Entropy of a five-state model with exclusions on the square lattice

Each site of the infinite square lattice is in one of the states a, b, c, d, e. Nearest neighbours must form one of the pairs aa, ab, ac, bc, bd, dd, de, in either order. All allowed configurations have weight 1. Bound κ = lim Z^(1/N), where Z sums these weights on a rectangle of N sites with free boundaries. The entropy per site is ln κ.

Bounds are rounded outwards (lower ones down, upper ones up), and the gaps between them come from the printed numbers.

Let λₙ and μₙ be the growth factors of Z per row on an open strip and on a cylinder, with rows of n sites. Building Z column by column instead uses a matrix S that is symmetric, because the weights are mirror symmetric. Rayleigh's principle for S, with half of a strip as trial vector, gives κ^(n−m) ≥ λₙ/λₘ for odd m < n, and tr Sⁿ gives κⁿ ≤ μₙ for even n (Calkin–Wilf).

Each growth factor is the top eigenvalue of a transfer matrix T. Rows equivalent under spatial symmetry form one class, as do those joined by a slash, which continue alike. Entry (i, j) sums the weights of all rows of class j that can follow one of class i. Rows that are forbidden, or that nothing can follow, are left out.

Strip of 1, on a, b, c, d, e: T = [1 1 1 0 0; 1 0 1 1 0; 1 1 0 0 0; 0 1 0 1 1; 0 0 0 1 0] has the characteristic factor x³ − x² − 4x − 1, so λ₁ ≈ 2.6511.
Strip of 2, on aa, ab, ac, bc, bd, dd, de: T = [1 2 2 2 0 0 0; 1 1 2 1 1 0 0; 1 2 1 1 0 0 0; 1 1 1 1 1 0 0; 0 1 0 1 1 1 1; 0 0 0 0 2 1 2; 0 0 0 0 1 1 1] maps (19, 15, 14, 13, 8, 5, 3) to (103, 83, 76, 69, 44, 27, 16), so 69/13 ≤ λ₂ ≤ 83/15. Numerically, λ₂ ≈ 5.4357. Closing it changes nothing, so μ₂ = λ₂.
Cylinder of 3, on aaa, aab, aac, abc, bdd/dde, ddd: T = [1 3 3 6 0 0; 1 2 3 4 0 0; 1 3 2 4 0 0; 1 2 2 3 0 0; 0 0 0 0 4 1; 0 0 0 0 6 1] has the characteristic factor x³ − 9x² − 5x + 1, so μ₃ ≈ 9.5145.
Cylinder of 4, on aaaa, aaab, aaac, aabc, abab, abac, abcb, abdb, acac, acbc, bcbc, bcbd, bdbd, bddd, bded, dddd, ddde, dede: T = [1 4 4 8 2 4 4 0 2 4 2 0 0 0 0 0 0 0; 1 3 4 6 1 3 2 1 2 3 1 1 0 0 0 0 0 0; 1 4 3 6 2 3 3 0 1 2 1 0 0 0 0 0 0 0; 1 3 3 5 1 2 2 1 1 2 1 1 0 0 0 0 0 0; 1 2 4 4 1 2 2 2 2 2 1 2 1 0 0 0 0 0; 1 3 3 4 1 3 1 1 1 1 0 0 0 0 0 0 0 0; 1 2 3 4 1 1 2 2 1 2 1 2 1 0 0 0 0 0; 0 1 0 2 1 1 2 2 0 1 1 2 1 1 1 0 0 0; 1 4 2 4 2 2 2 0 1 2 1 0 0 0 0 0 0 0; 1 3 2 4 1 1 2 1 1 2 1 1 0 0 0 0 0 0; 1 2 2 4 1 0 2 2 1 2 1 2 1 0 0 0 0 0; 0 1 0 2 1 0 2 2 0 1 1 2 1 1 1 0 0 0; 0 0 0 0 1 0 2 2 0 0 1 2 1 2 2 1 2 1; 0 0 0 0 0 0 0 1 0 0 0 1 1 3 2 1 3 1; 0 0 0 0 0 0 0 1 0 0 0 1 1 2 2 1 2 1; 0 0 0 0 0 0 0 0 0 0 0 0 2 4 4 1 4 2; 0 0 0 0 0 0 0 0 0 0 0 0 1 3 2 1 3 1; 0 0 0 0 0 0 0 0 0 0 0 0 1 2 2 1 2 1], so μ₄ ≈ 22.787.

Each eigenvalue lies between a Rayleigh quotient and the largest ratio (Tv)ᵢ/vᵢ of a positive vector (Collatz–Wielandt), and what follows uses those enclosures unrounded, or the exact values. The table takes the best m, and gives the least gap so far in ln κ over the entropy, Δ ≈ 0.774 per site. The time at n = 5 includes finding μ₅.
n | m | κ ≥ | κ ≤ | gap/Δ | time
2 | 1 | 2.0503 | 2.3315 | 17% | <0.01 s
3 | 1 | 2.0974 | – | 14% | <0.01 s
4 | 3 | 2.1634 | 2.1849 | 1.3% | 0.02 s
5 | 3 | 2.1652 | – | 1.2% | 0.06 s
6 | 5 | 2.1676 | 2.1716 | 0.24% | 0.6 s
7 | 5 | 2.1676 | – | 0.24% | 0.8 s
8 | 7 | 2.1678 | 2.1689 | 0.066% | 19 s

Parity matters here: μ₃^(1/3) = 2.119 is below κ. The trial vector may also weight the states a, b, c, d, e along each side of the strip: (5, 4, 4, 2, 1) lifts √(λ₃/λ₁) from 2.0974 to 2.1657, and (2, 2, 2, 1, 0) lifts √(λ₅/λ₃) from 2.1652 to 2.1677.

Altogether 0.77371 ≤ ln κ ≤ 0.77423. With activities exp(∓0.05) for state a, μ₈ gives κ ≤ 2.1111 and κ ≤ 2.2298. By convexity, with κ ≥ 2.1678, its share ρ of the sites obeys 0.530 ≤ ρ ≤ 0.564.